Bazley's projection for a perturbed oscillator in two dimensions

(a) A particle in two dimensions has H = −∇² + V with V = V₀ + P, V₀ = 4r² and P = 1/(r² + 1)² (ħ²/2m = 1). E₀ is its lowest energy with angular momentum ℓ = 1. Bound E₀ from below using only matrix elements of 1/P.
(b) As in (a), with ℓ = 2.

Bounds are rounded outwards (lower ones down, upper ones up). Gaps and percentages come from the rounded numbers as printed.

(a) Writing ψ = re^(iθ)f(r) makes f a radial function in 4 dimensions, with ∇²f = f″ + 3f′/r and weight r³.

With V₀ alone the levels are eₙ = 2(4n + 4), so E₀ ≥ 8. As P > 0, Cauchy–Schwarz gives P ≥ Σ|φᵢ⟩(M⁻¹)ᵢⱼ⟨φⱼ| over the first few eigenfunctions, with Mᵢⱼ = (φᵢ, φⱼ/P). This leaves all other levels unmoved. Here 1/P = r⁴ + 2r² + 1. In units of ‖φ₀‖², integrals are averages over e^(−2r²), with ⟨rⁿ⁺²⟩/⟨rⁿ⟩ = (n + 4)/4.

Start with φ₀ = e^(−r²):
  M₀₀ = ⟨1 + 2r² + r⁴⟩ = 1 + 2 + 3/2 = 9/2
The lowest level moves to 8 + 2/9 = 74/9, which is under e₁ = 16 and so bounds E₀.

Add φ₁ = (1 − r²)e^(−r²), of energy 16 and squared norm 1/2:
  M₀₁ = ⟨1 + r² − r⁴ − r⁶⟩ = 1 + 1 − 3/2 − 3 = −5/2
  M₁₁ = ⟨1 − 2r⁴ + r⁸⟩ = 1 − 3 + 15/2 = 11/2
On this span the operator is diag(e) + M⁻¹diag(‖φ‖²) = [[307/37, 5/74], [5/37, 1193/74]]. Its characteristic equation 74E² − 1807E + 9898 = 0 has no root below 8.296, which is under e₂ = 24 and so bounds E₀.

Add φ₂ = (1 − 2r² + 2r⁴/3)e^(−r²), of energy 24 and squared norm 1/3:
  M₀₂ = ⟨1 − 7r⁴/3 − 2r⁶/3 + 2r⁸/3⟩ = 1 − 7/2 − 2 + 5 = 1/2
  M₁₂ = ⟨1 − r² − 7r⁴/3 + 5r⁶/3 + 4r⁸/3 − 2r¹⁰/3⟩ = 1 − 1 − 7/2 + 5 + 10 − 15 = −7/2
  M₂₂ = ⟨1 − 2r² − 5r⁴/3 + 4r⁶ + 4r⁸/9 − 16r¹⁰/9 + 4r¹²/9⟩ = 1 − 2 − 5/2 + 12 + 10/3 − 40 + 35 = 41/6
On this span the operator is diag(e) + M⁻¹diag(‖φ‖²) = [[491/59, 23/236, 3/118], [23/118, 15287/944, 29/472], [9/118, 87/944, 11365/472]]. Its characteristic equation 944E³ − 45873E² + 684440E − 3062722 = 0 has no root below 8.319, which is under e₃ = 32 and so bounds E₀.

Upper bound. Take f = (1 + r²)φ with φ = e^(−3r²/2), where the prefactor cancels the denominator of P. Averaging over the normalized φ², ⟨rⁿ⁺²⟩/⟨rⁿ⟩ = (n + 4)/6, so ⟨r²⟩ = 2/3, ⟨r⁴⟩ = 2/3 and ⟨r⁶⟩ = 8/9. Then
  norm = ⟨r⁴ + 2r² + 1⟩ = 2/3 + 4/3 + 1 = 3
  kinetic = ⟨9r⁶ + 6r⁴ + r²⟩ = 8 + 4 + 2/3 = 38/3
  potential = ⟨4r⁶ + 8r⁴ + 4r² + 1⟩ = 32/9 + 16/3 + 8/3 + 1 = 113/9
and E₀ ≤ (38/3 + 113/9)/3 = 227/27 < 8.408.

So 8.319 ≤ E₀ ≤ 8.408, a gap of 27% of the shift that P causes (0.332). Numerically (uncertified) E₀ ≈ 8.3319. On the same scale the lower bounds 8.000, 8.222, 8.296 and 8.319 miss it by 100%, 33%, 11% and 3.9%, and the upper by 23%.

(b) Writing ψ = r²e^(2iθ)f(r) makes f a radial function in 6 dimensions, with ∇²f = f″ + 5f′/r and weight r⁵.

With V₀ alone the levels are eₙ = 2(4n + 6), so E₀ ≥ 12. Here 1/P = r⁴ + 2r² + 1. In units of ‖φ₀‖², integrals are averages over e^(−2r²), with ⟨rⁿ⁺²⟩/⟨rⁿ⟩ = (n + 6)/4.

Start with φ₀ = e^(−r²):
  M₀₀ = ⟨1 + 2r² + r⁴⟩ = 1 + 3 + 3 = 7
The lowest level moves to 12 + 1/7 = 85/7, which is under e₁ = 20 and so bounds E₀.

Add φ₁ = (1 − 2r²/3)e^(−r²), of energy 20 and squared norm 1/3:
  M₀₁ = ⟨1 + 4r²/3 − r⁴/3 − 2r⁶/3⟩ = 1 + 2 − 1 − 5 = −3
  M₁₁ = ⟨1 + 2r²/3 − 11r⁴/9 − 4r⁶/9 + 4r⁸/9⟩ = 1 + 1 − 11/3 − 10/3 + 10 = 5
On this span the operator is diag(e) + M⁻¹diag(‖φ‖²) = [[317/26, 1/26], [3/26, 1567/78]]. Its characteristic equation 78E² − 2518E + 19105 = 0 has no root below 12.191, which is under e₂ = 28 and so bounds E₀.

Upper bound. Take f = (1 + r²)φ with φ = e^(−4r²/3), where the prefactor cancels the denominator of P. Averaging over the normalized φ², ⟨rⁿ⁺²⟩/⟨rⁿ⟩ = 3(n + 6)/16, so ⟨r²⟩ = 9/8, ⟨r⁴⟩ = 27/16 and ⟨r⁶⟩ = 405/128. Then
  norm = ⟨r⁴ + 2r² + 1⟩ = 27/16 + 9/4 + 1 = 79/16
  kinetic = ⟨64r⁶/9 + 32r⁴/9 + 4r²/9⟩ = 45/2 + 6 + 1/2 = 29
  potential = ⟨4r⁶ + 8r⁴ + 4r² + 1⟩ = 405/32 + 27/2 + 9/2 + 1 = 1013/32
and E₀ ≤ (29 + 1013/32)/(79/16) = 1941/158 < 12.285.

So 12.191 ≤ E₀ ≤ 12.285, a gap of 43% of the shift that P causes (0.217). Numerically (uncertified) E₀ ≈ 12.2167. On the same scale the lower bounds 12.000, 12.142 and 12.191 miss it by 100%, 34% and 12%, and the upper by 31%.